A moment bootstrap for the t–J model on the checkerboard lattice at n = 1/2

Spin-½ electrons move on an infinite two-dimensional lattice with sites A and B in each cell, and the operators c are projected so that no site is doubly occupied. Each cell's bonds, with the far end's cell offset in brackets, are of two types:
  α (sides): A–B, A–B(1,0), B–A(0,1), A–B(1,−1), with t = 1, J = 0.5
  β (diagonals): A–A(1,0), B–B(0,1), with t = 0.5, J = 0.12
Each site has six bonds.

  H = Σ_bonds [−t T_ij + J(S_i·S_j − (1/4) n_i n_j)],

with T_ij = Σ_σ (c†_iσ c_jσ + h.c.), n_i = n_i↑ + n_i↓ and S_i the spin at i. There are n = 1/2 electrons per site, or 1 per cell, and e is the ground-state energy per site. Which families of operators raise the lower bound on e most?

Bounds on e are rounded outwards (lower ones down, upper ones up), and a tiny safety margin can shift even round values. Gaps and percentages come from the rounded bounds.

For any operators O_a, the matrix ⟨O_a† O_b⟩ is positive semidefinite. The expectation values (moments) of a ground state averaged over the symmetries of H obey this. So the least energy of all symmetric moments that do, and that have the given density, is a lower bound, which a sum of squares certifies. Sites are named by position, so B10 is site B of cell (1,0). The equation of motion
  [c↑(A11), H] = −0.5 [c↑(A01) + c↑(A21)] − [c↑(B10) + c↑(B11) + c↑(B20) + c↑(B21)] − 0.03 [n(A01) + n(A21)] c↑(A11) + 0.06([S(A01) + S(A21)]·σ c(A11))↑ + 0.25 n(A11) [c↑(A01) + c↑(A21)] − 0.5(S(A11)·σ [c(A01) + c(A21)])↑ − 0.125 [n(B10) + n(B11) + n(B20) + n(B21)] c↑(A11) + 0.25([S(B10) + S(B11) + S(B20) + S(B21)]·σ c(A11))↑ + 0.5 n(A11) [c↑(B10) + c↑(B11) + c↑(B20) + c↑(B21)] − (S(A11)·σ [c(B10) + c(B11) + c(B20) + c(B21)])↑
suggests which O to try, with σ the Pauli matrices.

Positive density matrices on single bonds, kept throughout, give e ≥ −2.5001. At that optimum the amplitudes g = ⟨c†_i↑ c_j↑⟩ around a site have Σg² = 6 × 0.250² ≈ 0.375, above Pauli's limit ⟨n↑⟩(1 − ⟨n↑⟩) = 0.250 × 0.750 ≈ 0.188. Operators are taken from windows: those of radius 0 to 4, counted in bonds, around the site A00 hold 1, 7, 23, 47 and 79 sites. Taking as O every c_i and c†_i in the largest window gives −1.5765. That optimum has Σg² = 4 × 0.133² + 2 × 0.124² ≈ 0.102. The site is empty, spin up or spin down with probabilities 0.500, 0.250 and 0.250, and Cauchy–Schwarz limits Σg² to 0.500 × 0.250 ≈ 0.125. With windows of radius 0, 1, 2, 3 and 4 this bound is −2.5001, −1.7084, −1.6104, −1.5861 and −1.5765.

Upper bounds come from trial states. Uncorrelated sites, filled at random, have energy −0.07. A Fermi sea with one fixed spin direction on each site (a net spin of 0.25 per site) gives e ≤ −0.8776. Separate strips holding 5/6 of the bonds, in matrix-product states of bond dimension 120, give e ≤ −1.0781. A gap is the distance from a lower bound to −1.0781, relative to the energy −0.07 + 1.0781 = 1.0081 gained over the uncorrelated sites.

Each round now tries every remaining family and keeps the best. One-site operators fill the window of radius 2, and the others that of radius 1, which has 12 bonds. Here a pair i, j is a bond; l is two bonds from i; ñ_i = n_i − 2/3. Adjoints and all spin components are included. The 5-site ρ is the density matrix of the sites A01 B01 B10 A11 B11. A ground state also has ⟨[H, O]⟩ = 0, which is tried for number-conserving O of low degree whose equation needs no new moments. Each entry is the rise of the rounded lower bound, in percent of the distance 0.4984 from −1.5765 to the upper bound, and 0 stands for anything under 0.05.
family | new moments at first | round 1 | round 2 | round 3 | round 4
{n_i, S_i, c†_i c_j} | 135 | 30.6 | 0.9 | 0 | 0
c_i c_j | 32 | 0 | 0 | 0 | 0
ñ_i c_j | 190 | 14.8 | 2.0 | kept | kept
S_i c_j | 228 | 61.6 | kept | kept | kept
S_i S_j | 38 | 2.8 | 0 | 0 | 0
ñ_i ñ_j | 19 | 0 | 0 | 0 | 0
c†_i c_l | 38 | 0 | 0 | 0 | 0
c_i c_l | 34 | 0 | 0 | 0 | 0
S_i c_l | 350 | 0.4 | 1.3 | 1.2 | kept
5-site ρ | 507 | 42.5 | 0.8 | 0.2 | 0.2
⟨[H, O]⟩ = 0 | 0 | no equations | no equations | 0 | 0
Once S_i c_j is in, the gain from S_i c_l grows from 0.4% to 1.3%. Most of what 5-site ρ offered in round 1 is also supplied by S_i c_j. Most of what {n_i, S_i, c†_i c_j} offered in round 1 is also supplied by S_i c_j.

In the ladder each row adds to those above it. The last columns are some uncertified means at one optimum. Sums and limits use their unrounded values.
added | moments | largest matrix | seconds for this solve alone | lower bound | gap | T_ij on α | S_i·S_j on α | n_i n_j on α | T_ij on β | S_i·S_j on β | Σg² | its Cauchy–Schwarz limit
bonds only | 7 | 2 | <0.1 | −2.5001 | 141% | 1.000 | 0.000 | 0.000 | 1.000 | 0.000 | 0.375 | 0.125
c_i | 68 | 79 | 0.2 | −1.5765 | 49% | 0.532 | −0.175 | 0.234 | 0.496 | −0.189 | 0.102 | 0.125
S_i c_j | 296 | 103 | 0.7 | −1.2694 | 19% | 0.467 | −0.082 | 0.236 | 0.368 | −0.032 | 0.071 | 0.125
ñ_i c_j | 541 | 127 | 2 | −1.2596 | 18% | 0.471 | −0.075 | 0.202 | 0.362 | −0.034 | 0.072 | 0.125
S_i c_l | 907 | 145 | 3 | −1.2535 | 17% | 0.475 | −0.063 | 0.202 | 0.358 | −0.038 | 0.072 | 0.125
5-site ρ | 1241 | 145 | 5 | −1.2525 | 17% | 0.475 | −0.062 | 0.202 | 0.356 | −0.040 | 0.072 | 0.125
all the others at once | 1426 | 145 | 6 | −1.2518 | 17% | 0.477 | −0.060 | 0.202 | 0.353 | −0.040 | 0.072 | 0.125
A spin with six neighbours has Σ_j S_i·S_j ≥ −2. In the row 'c_i', a site holds a spin with probability 0.500, which allows −1.000, yet the sum is −1.080. The later rows respect this to 0.01.

From the bound −1.2525 after round 4, leaving out c_i costs 0.1623; S_i c_j costs 0.0725; S_i c_l costs 0.0061; ñ_i c_j costs 0.0058; 5-site ρ costs 0.0010.

The gap 0.1737 of the best bound splits among the terms of H by the difference of their uncertified means:
term | coefficient per site | mean in the bound | in the best trial state | part of the gap
T_ij on α bonds | −2 | 0.477 | 0.399 | 0.156
S_i·S_j on α bonds | 1 | −0.060 | −0.056 | 0.004
T_ij on β bonds | −0.5 | 0.353 | 0.317 | 0.018
Three smaller terms, not listed, make up −0.004.

Result: −1.2518 ≤ e ≤ −1.0781, a gap of 17%. The best mean-field energy found, −0.8776, is too high by 0.2005 to 0.3742.